Quantum Max Cut on a graph with 6 vertices and 6 edges

On 6 qubits, hᵢⱼ = (1 − SWAPᵢⱼ)/2 projects on a singlet. Bound the top eigenvalue λ of Σ hᵢⱼ over the 6 edges 1–2, 2–3, 3–4, 3–5, 4–5, 5–6.

Bounds are rounded outwards (lower ones down, upper ones up). Percentages come from the printed bounds, and the share of λ that the matching achieves is rounded down.

Any state's score bounds λ from below. A maximum cut, {1,3,4,6} | {2,5}, misses 3–4, and scores 5/2 as a product state. Singlets on the matching 1–2, 3–4, 5–6 leave 1/4 on the other edges, and score 3 + 3/4 = 3.75.

From above, a star of d edges has Σh ≤ (d+1)/2, so the positive parts of 2⟨h⟩ − 1 form a fractional matching. Its dual, yᵢ + yⱼ ≥ 1 with y = 1 on {1,3,5} (0 elsewhere), gives λ ≤ (6 + 3)/2 = 4.5.

Squares of Hermitian operators are nonnegative, and expand by h² = h and {hᵢⱼ, hᵢₖ} = (hᵢⱼ + hᵢₖ − hⱼₖ)/2.
  (3 − 2(h₁₂ + h₂₃))² = 9 − 6(h₁₂ + h₂₃) − 2h₁₃, weight 1
  (3 − 2(h₃₄ + h₃₅ + h₄₅))² = 9 − 6(h₃₄ + h₃₅ + h₄₅), weight 1
The weighted sum is ≥ 0, with constant 9 + 9 = 18. Dropping non-edges, each coefficient of −h should reach 6:
  1–2: 6
  2–3: 6
  3–4: 6
  3–5: 6
  4–5: 6
  5–6: 0, short by 6
Since h ≤ 1, λ ≤ (18 + 6)/6 = 4.

Diagonalization certifies 3.88349 ≤ λ ≤ 3.88350. Measured from the lower end, the stars are 16% off and these squares 3.0%. At level k of a hierarchy, a semidefinite program finds the best sum of squares of degree-k polynomials in Paulis or swaps:
  Pauli level 1 (15 moments): λ ≤ 4.8751, 26% off
  swap level 1 (60 moments): λ ≤ 3.8851, 0.041% off
  Pauli level 2 (60 moments): λ ≤ 3.88350, <0.001% off
  swap level 2 (75 moments, 0.2 s): λ ≤ 3.88350, <0.001% off

Total spin 3 scores 0. For each lower total spin S, the top eigenvalue, and its bound from swap level 1 with ⟨hS²⟩ = S(S+1)⟨h⟩ imposed:
  S = 2, irrep [5,1], dimension 6 − 1 = 5: 2.196; bound 2.197
  S = 1, irrep [4,2], dimension 15 − 6 = 9: 3.515; bound 3.552
  S = 0, irrep [3,3], dimension 20 − 15 = 5: x/2 ≈ 3.883, where x⁴ − 18x³ + 112x² − 284x + 244 = 0; bound 3.884
Only S = 0 has a bound reaching λ.

By the printed squares alone, the matching achieves 3.75/4 ≥ 93.7% of λ.